Contact forces on a line: energy bounds for AABB and AAABB with masses 2 : 1

Particles on a continuous line, at zero total momentum, have H = Σpᵢ²/2mᵢ − Σgᵢⱼ δ(xᵢ − xⱼ), with ħ = 1, masses m_A = 2 and m_B = 1, and couplings g_AA = 3, g_AB = 1 and g_BB = 2. Like particles are bosons. Bound the bottom E of the spectrum of AABB and AAABB, and test its stability.

Bounds given as decimals are rounded outwards (lower ones down, upper ones up), and decimal values of ε down. Percentages come from the printed numbers.

Pairs. If the kinetic energy is shared out as Σaᵢⱼpᵢⱼ², with pᵢⱼ conjugate to xᵢ − xⱼ, each attractive pair contributes at least −g²/4a. With μ the reduced mass, the naive a = 1/[2μ(N − 1)], for N particles, drops the pairs' overall motion, and Hall and Post's a = (mᵢ + mⱼ)/(2μΣm) does not. Their optimized version also mixes spectators' momenta into each pᵢⱼ (particles are numbered alphabetically). Percentages are gaps to the best upper bound, relative to its size.
For AABB, the attractive pairs AA, AB and BB get a = (1/6, 1/4, 1/3) and E ≥ −27/2 + 4 × (−1) − 3 = −41/2 (122%), or a = (1/3, 3/8, 1/3) and E ≥ −27/4 + 4 × (−2/3) − 3 = −149/12 (35%). With p₁₂ = (p₁ − p₂)/2, p₁₃ = (p₁ − p₃)/2 + (13/40)p₂ + (1/8)p₄ and p₃₄ = (p₃ − p₄)/2, the shares can be a = (0.46809, 0.26041, 0.59309), rounded down, and E ≥ −10.333 (12%).
For AAABB, the attractive pairs AA, AB and BB get a = (1/8, 3/16, 1/4) and E ≥ 3 × (−18) + 6 × (−4/3) − 4 = −66 (148%), or a = (1/4, 9/32, 1/4) and E ≥ 3 × (−9) + 6 × (−8/9) − 4 = −109/3 (37%). With p₁₂ = (p₁ − p₂)/2, p₁₄ = (p₁ − p₄)/2 + (15/44)(p₂ + p₃) + (9/44)p₅ and p₄₅ = (p₄ − p₅)/2, the shares can be a = (0.3205, 0.1893, 0.4360), rounded down, and E ≥ −31.28 (18%).

Orderings. Cut space into the orderings of the particles, and split each contact's g into shares y and y′ for the two orderings that meet there. In one ordering, give the particles numbers u that step up by y from left to right. Completing the squares |∂ᵢΨ + 2mᵢuᵢΨ|², with Σmu shifted to 0, absorbs those shares and leaves the energy ε = −2[Σmu² − (Σmu)²/Σm], so E ≥ min ε. One choice is y = g/2. Another is Barta's, 2mᵢuᵢ = −∂ᵢ ln ψ for ψ = exp(−Σκᵢⱼ|xᵢ − xⱼ|) with κ = μg, and then ε is ψ's local energy. Mirror images are counted together.
For AABB, κ = 3 (AA), 2/3 (AB) and 1 (BB).
ordering | ε for y = g/2 | 2mu from ψ | its ε
AABB | −41/3 | −13/3, 5/3, 1/3, 7/3 | −49/6
ABAB | −11/3 | −13/3, −1, 3, 7/3 | −61/6
ABBA | −9 | −13/3, −1, 1, 13/3 | −187/18
BAAB | −43/4 | −7/3, −3, 3, 7/3 | −179/18
Halving is limited by AABB, where u = (0, 3/2, 2, 3) and E ≥ −2[35/2 − 8²/6] = −41/3 (48%). Barta's choice is limited by ABBA, and gives E ≥ −187/18 (13%).
For AAABB, κ = 3 (AA), 2/3 (AB) and 1 (BB).
ordering | ε for y = g/2 | 2mu from ψ | its ε
AAABB | −151/4 | −22/3, −4/3, 14/3, 1, 3 | −73/3
AABAB | −71/4 | −22/3, −4/3, −1/3, 6, 3 | −247/9
AABBA | −111/4 | −22/3, −4/3, −1/3, 5/3, 22/3 | −259/9
ABAAB | −319/16 | −22/3, −5/3, 0, 6, 3 | −85/3
ABABA | −9 | −22/3, −5/3, 0, 5/3, 22/3 | −89/3
BAAAB | −34 | −3, −6, 0, 6, 3 | −27
Halving is limited by AAABB, where u = (0, 3/2, 3, 7/2, 9/2) and E ≥ −2[55 − 17²/8] = −151/4 (42%). Barta's choice is limited by ABABA, and gives E ≥ −89/3 (12%).

Best shares. Maximizing min ε, with y + y′ ≥ g at each contact, is a convex problem, whose solution is rounded here. The last column compares its multipliers with the orderings' probabilities in the best one-term trial state, each rounded so that they add up to 1. For AABB:
ordering | y | ε | probability
AABB | 1.5, −0.065, 1 | −9.245 | 0.413 / 0.450
ABAB | 0.661, 1.065, 0.485 | −9.237 | 0.261 / 0.251
ABBA | 0.515, 1, 0.515 | −9.242 | 0.074 / 0.069
BAAB | 0.339, 1.5, 0.339 | −9.244 | 0.252 / 0.230
So E ≥ −9.245, and with six decimals in y, E ≥ −9.242 (0.25%, 0.06 s).
For AAABB:
ordering | y | ε | probability
AAABB | 1.5, 1.5, −0.407, 1 | −26.62 | 0.317 / 0.343
AABAB | 1.5, 0.323, 1.407, 0.171 | −26.61 | 0.174 / 0.173
AABBA | 1.5, 0.181, 1, 0.829 | −26.60 | 0.080 / 0.074
ABAAB | 1.033, 0.677, 1.5, 0.089 | −26.61 | 0.177 / 0.172
ABABA | 0.911, 0.819, 0.819, 0.911 | −26.63 | 0.039 / 0.036
BAAAB | −0.033, 1.5, 1.5, −0.033 | −26.61 | 0.213 / 0.202
So E ≥ −26.63, and with six decimals in y, E ≥ −26.609 (0.14%, 0.03 s).

Upper bounds. The state exp(−Σ c × gap between neighbours) is continuous if each rate c depends only on the two groups that the gap separates, and an ordering then has weight Π1/c, as does its mirror image.
For AABB, ψ has c = 13/3 (A|ABB), 7/3 (B|AAB), 8/3 (AA|BB) and 16/3 (AB|AB), and the weighted mean of its ε gives E ≤ −9.178. Rates (4.4, 2.4, 2.9, 5.2) give −9.202, and a sum of six such terms gives −9.219 (1.2 s).
For AAABB, ψ has c = 22/3 (A|AABB), 3 (B|AAAB), 26/3 (AA|ABB), 9 (AB|AAB) and 4 (BB|AAA), and the weighted mean of its ε gives E ≤ −26.49. Rates (7.3, 3.1, 8.8, 8.9, 4.5) give −26.555, and a sum of six such terms gives −26.573 (2.4 s).

Result. The same method bounds the fragments, whose energies are the break-up thresholds. For AABB, −9.242 ≤ E ≤ −9.219. The thresholds obey E(AAB) ≥ −5.794, E(BB) + E(AA) ≥ −5.500, E(ABB) ≥ −2.168 and E(AB) + E(AB) ≥ −0.667, so AABB is stable by at least 3.4. For AAABB, −26.609 ≤ E ≤ −26.573. The thresholds obey E(AAAB) ≥ −20.880, E(AAA) + E(BB) ≥ −19.000, E(AABB) ≥ −9.242 and E(ABB) + E(AA) ≥ −6.668, and the rest are no lower than the last, so AAABB is stable by at least 5.6.